The order of the levels of a potential that changes its power

In the continuum in three dimensions, H = −∇² + V(r) (ħ = 1, mass ½), with V(r) = 4(1 + r²)^(3/2). A level's label starts with its number of radial nodes plus one. In what order do the lowest levels come, and how short a proof does each step have?

Bounds are rounded outwards (lower ones down, upper ones up), and each staircase's heights away from the curve that it bounds, sometimes with an extra margin. Gaps between levels come from the printed numbers.

At a fixed energy ε, the reduced radial function obeys w″ = Qw, with Q = ℓ(ℓ + 1)/r² + (V − ε). By Sturm's theorem its zeros count the sector's levels below ε, and raising Q can only remove zeros. So a staircase above Q can prove that one level is below ε, and a staircase below Q that the next is above. The table lists consecutive levels from a validated integration, with the running number of states, not counting spin. It then gives the uncertified kinetic energy, the gap to the next level, between the middles of their intervals and relative to the lower one's kinetic energy, a separating ε, and the fewest steps found for the two staircases, with at most 60 each and round radii.

level | E between | states | ⟨T⟩ | gap | ε | steps
1s | 12.025 and 12.026 | 1 | 4.27 | 133% | 15 | 4 + 3
1p | 17.714 and 17.715 | 4 | 7.40 | 80% | 21 | 8 + 4
1d | 23.624 and 23.625 | 9 | 10.7 | 3.3% | – | none found
2s | 23.977 and 23.978 | 10 | 11.0 | 52% | 27 | 6 + 4
1f | 29.723 and 29.724 | 17 | 14.1 | 3.7% | – | none found
2p | 30.240 and 30.241 | 20 | 14.5 | 40% | 34 | 11 + 6
1g | 35.991 and 35.992 | 29 | 17.7 | 3.6% | – | none found
2d | 36.637 and 36.638 | 34 | 18.1 | 1.6% | – | none found
3s | 36.923 and 36.924 | 35 | 18.4 | – | – | –

Three of these pairs of staircases are written out below. On a step of height ±k², let a be k times its length. Then y = w′/w becomes k(y + k tanh a)/(k + y tanh a) for +k², and k(y − k tan a)/(k + y tan a) for −k². w starts at zero, and the last step adds a zero if it's entered with y < −k. A wall is an infinitely high step, which starts w at zero or ends the count. Each row gives the radius where a step ends, its height (proved in interval arithmetic), a, the new y and the zeros so far. The proof itself uses unrounded a and y.

For 1p < 21, Q = 2/r² − 21 + 4(1 + r²)^(3/2), and a staircase above Q must give at least one zero:
r | height | a | y | zeros
0.2 | wall | – | ∞ | 0
0.37 | 33.25 | 0.9803 | 7.656 | 0
0.54 | −1.54 | 0.2110 | 3.184 | 0
0.95 | −8.26 | 1.178 | −1.023 | 0
1.15 | −5.32 | 0.4613 | −2.782 | 0
1.35 | −0.93 | 0.1929 | −6.805 | 0
1.85 | 16.79 | 2.049 | 4.685 | 1
∞ | wall | – | – | 1

For 1d > 21, Q = 6/r² − 21 + 4(1 + r²)^(3/2), and a staircase below Q must give no zeros:
r | height | a | y | zeros
0.52 | 6.91 | 1.367 | 2.994 | 0
1.3 | −3.88 | 1.536 | −1.201 | 0
1.6 | 0.19 | 0.1308 | −1.783 | 0
∞ | 8.21 | – | k ≈ 2.865 | 0

For 2s < 27, Q = 4(1 + r²)^(3/2) − 27, and a staircase above Q must give at least two zeros:
r | height | a | y | zeros
0.54 | −21.1 | 2.480 | −5.905 | 0
1.15 | −12.8 | 2.182 | −0.2396 | 1
1.35 | −8 | 0.5657 | −2.151 | 1
1.55 | −1.8 | 0.2683 | −4.507 | 1
1.95 | 15.1 | 1.554 | 15.72 | 2
∞ | wall | – | – | 2

For 1f > 27, Q = 12/r² − 27 + 4(1 + r²)^(3/2), and a staircase below Q must give no zeros:
r | height | a | y | zeros
0.66 | 7.42 | 1.798 | 2.878 | 0
1.45 | −3.96 | 1.572 | −1.380 | 0
1.7 | 0.56 | 0.1871 | −1.884 | 0
∞ | 7.84 | – | k ≈ 2.800 | 0

For 2p < 34, Q = 2/r² − 34 + 4(1 + r²)^(3/2), and a staircase above Q must give at least two zeros:
r | height | a | y | zeros
0.14 | wall | – | ∞ | 0
0.255 | 72.2 | 0.9772 | 11.30 | 0
0.37 | 1.2 | 0.1260 | 4.989 | 0
0.5 | −14.5 | 0.4950 | 1.718 | 0
1 | −20.4 | 2.258 | 13.45 | 1
1.3 | −15.1 | 1.166 | 0.4832 | 1
1.45 | −11.1 | 0.4997 | −1.238 | 1
1.6 | −6.3 | 0.3765 | −2.770 | 1
1.8 | 1.6 | 0.2530 | −5.370 | 1
2.2 | 22.9 | 1.914 | 10.59 | 2
∞ | wall | – | – | 2

For 1g > 34, Q = 20/r² − 34 + 4(1 + r²)^(3/2), and a staircase below Q must give no zeros:
r | height | a | y | zeros
0.71 | 13.05 | 2.565 | 3.655 | 0
0.91 | 0.03 | 0.03464 | 2.115 | 0
1.45 | −4.87 | 1.192 | −1.005 | 0
1.65 | −2.63 | 0.3243 | −1.959 | 0
1.85 | 2.07 | 0.2877 | −2.514 | 0
∞ | 9.04 | – | k ≈ 3.007 | 0